An exciton in one subband of a thick well in a magnetic field

The attraction v is the mean of 1/√(r² + z²) over a Gaussian separation z with standard deviation w = 0.25. In excitonic units the relative motion in the continuum plane has H = −½∇² + V, with V = −v + 0.125r² for equal masses and zero pseudomomentum in a field B = 1. Enclose E, the lowest level with angular momentum m = 1.

Bounds are rounded outwards (lower ones down, upper ones up), and coefficients so as to lower each tangent and raise the parabola. Gaps and percentages come from the printed numbers.

On radial functions, with measure r dr, H = −½(d²/dr² + (1/r)d/dr) + 0.5/r² + V. Near 0, v ≈ 3.192 ln(0.5298/r), and far out v ≈ 1/r − 0.03125/r³. Since V ≥ −1/r, the Coulomb level with no nodes, n = 3/2, gives E ≥ −1²/(2·1.5²) = −2/9. V is convex in 1/r, so it lies above its tangent at r = 1.4, 0.714 − 1.644/r. Hence E ≥ 0.714 − 1.644²/(2·1.5²) ≥ 0.113. V is concave in r², so it lies below the parabola −0.867 + 0.2238r² that touches at r = 1.7. Its frequency is ω = √0.4476, so E ≤ −0.867 + 2ω ≤ 0.472.

The positive function ψ = r (r + 11)^(60.5) exp(−5.97r) has
  Hψ/ψ = V − 17.82045 + 0.705/r + 369.435/(r + 11) − 1799.875/(r + 11)².
Interval arithmetic shows that this exceeds 0.29 everywhere, so by Barta's theorem E does too.
Some values, each from the unrounded v:
r | r·v | V | tangent | parabola | Hψ/ψ
0.05 | 0.380 | −7.61 | −32.2 | −0.866 | 7.36
0.2 | 0.737 | −3.68 | −7.51 | −0.858 | 0.662
0.4 | 0.881 | −2.18 | −3.40 | −0.831 | 0.317
0.8 | 0.959 | −1.12 | −1.34 | −0.724 | 0.324
1 | 0.972 | −0.847 | −0.930 | −0.643 | 0.324
2 | 0.992 | 0.00378 | −0.108 | 0.0282 | 0.304
4 | 0.998 | 1.75 | 0.303 | 2.71 | 0.736
8 | 1.00 | 7.88 | 0.509 | 13.5 | 4.60

Temple's E ≥ ⟨H⟩ − variance/(ρ − ⟨H⟩) needs a floor ρ under all but one level of m = 1. The tangent at r = 2, with n = 5/2, gives 1.492 − 2.978²/(2·2.5²) ≥ 0.782. Counting nodes in a staircase below V gives ρ = 1.41. The trial φ = r (1 + 1.7r)exp(−1.7r) has Hφ = r (5.78 − 2.4565r)exp(−1.7r) + Vφ, so ⟨H⟩ ≈ 0.72250 − 0.76465 + 0.37846 = 0.33631, the first term being kinetic, with variance 0.0335. Subtracting 0.0335/1.07 gives E ≥ 0.305.

Lehmann's and Ritz's bounds from r (1 + αr)exp(−αr), with a geometric sequence of α chosen afresh in each row. The moments (uncertified) are Ritz's, and the variance is that of the mixture with the highest Temple bound. Gaps are relative to the last ⟨v⟩.
functions | first α | ratio | ⟨r⟩ | ⟨v⟩ | variance | lower | upper | gap/⟨v⟩ | seconds, given the α
1 | 1.7 | – | 1.59 | 0.765 | 0.033 | 0.305 | 0.337 | 0.043 | 0.1
2 | 1.2 | 1.2 | 1.59 | 0.749 | 0.023 | 0.313 | 0.328 | 0.020 | 0.01
3 | 2.3 | 1.2 | 1.56 | 0.755 | 0.0096 | 0.3191 | 0.3238 | 0.0063 | 0.02
5 | 1 | 1.3 | 1.58 | 0.750 | 0.0072 | 0.3214 | 0.3228 | 0.0019 | 0.02
8 | 2 | 1.2 | 1.57 | 0.750 | 3.6e-5 | 0.322278 | 0.322305 | 3.6e-5 | 0.02
12 | 1 | 1.2 | 1.57 | 0.750 | 3.8e-6 | 0.3222974 | 0.3223008 | 4.5e-6 | 0.04
17 | 0.9 | 1.2 | 1.57 | 0.750 | 1.6e-7 | 0.32230043 | 0.32230059 | 2.1e-7 | 0.05

So 0.32230043 ≤ E ≤ 0.32230059. Half of the variance comes from r < 2.3 with one function, and from r < 1.5 with 17. Relative to ⟨v⟩, the earlier lower bounds fall short of the best upper one by 73% (Coulomb), 28% (tangent) and 4.3% (Barta).

Varying B:
B | tangent | parabola | lower | upper
0.35 | −0.1553 | 0.0166 | −0.09662 | −0.09661
0.7 | −0.023 | 0.249 | 0.11485 | 0.11492
1 | 0.113 | 0.472 | 0.32230 | 0.32231
1.4 | 0.314 | 0.783 | 0.61924 | 0.61925
2.8 | 1.102 | 1.952 | 1.75064 | 1.75068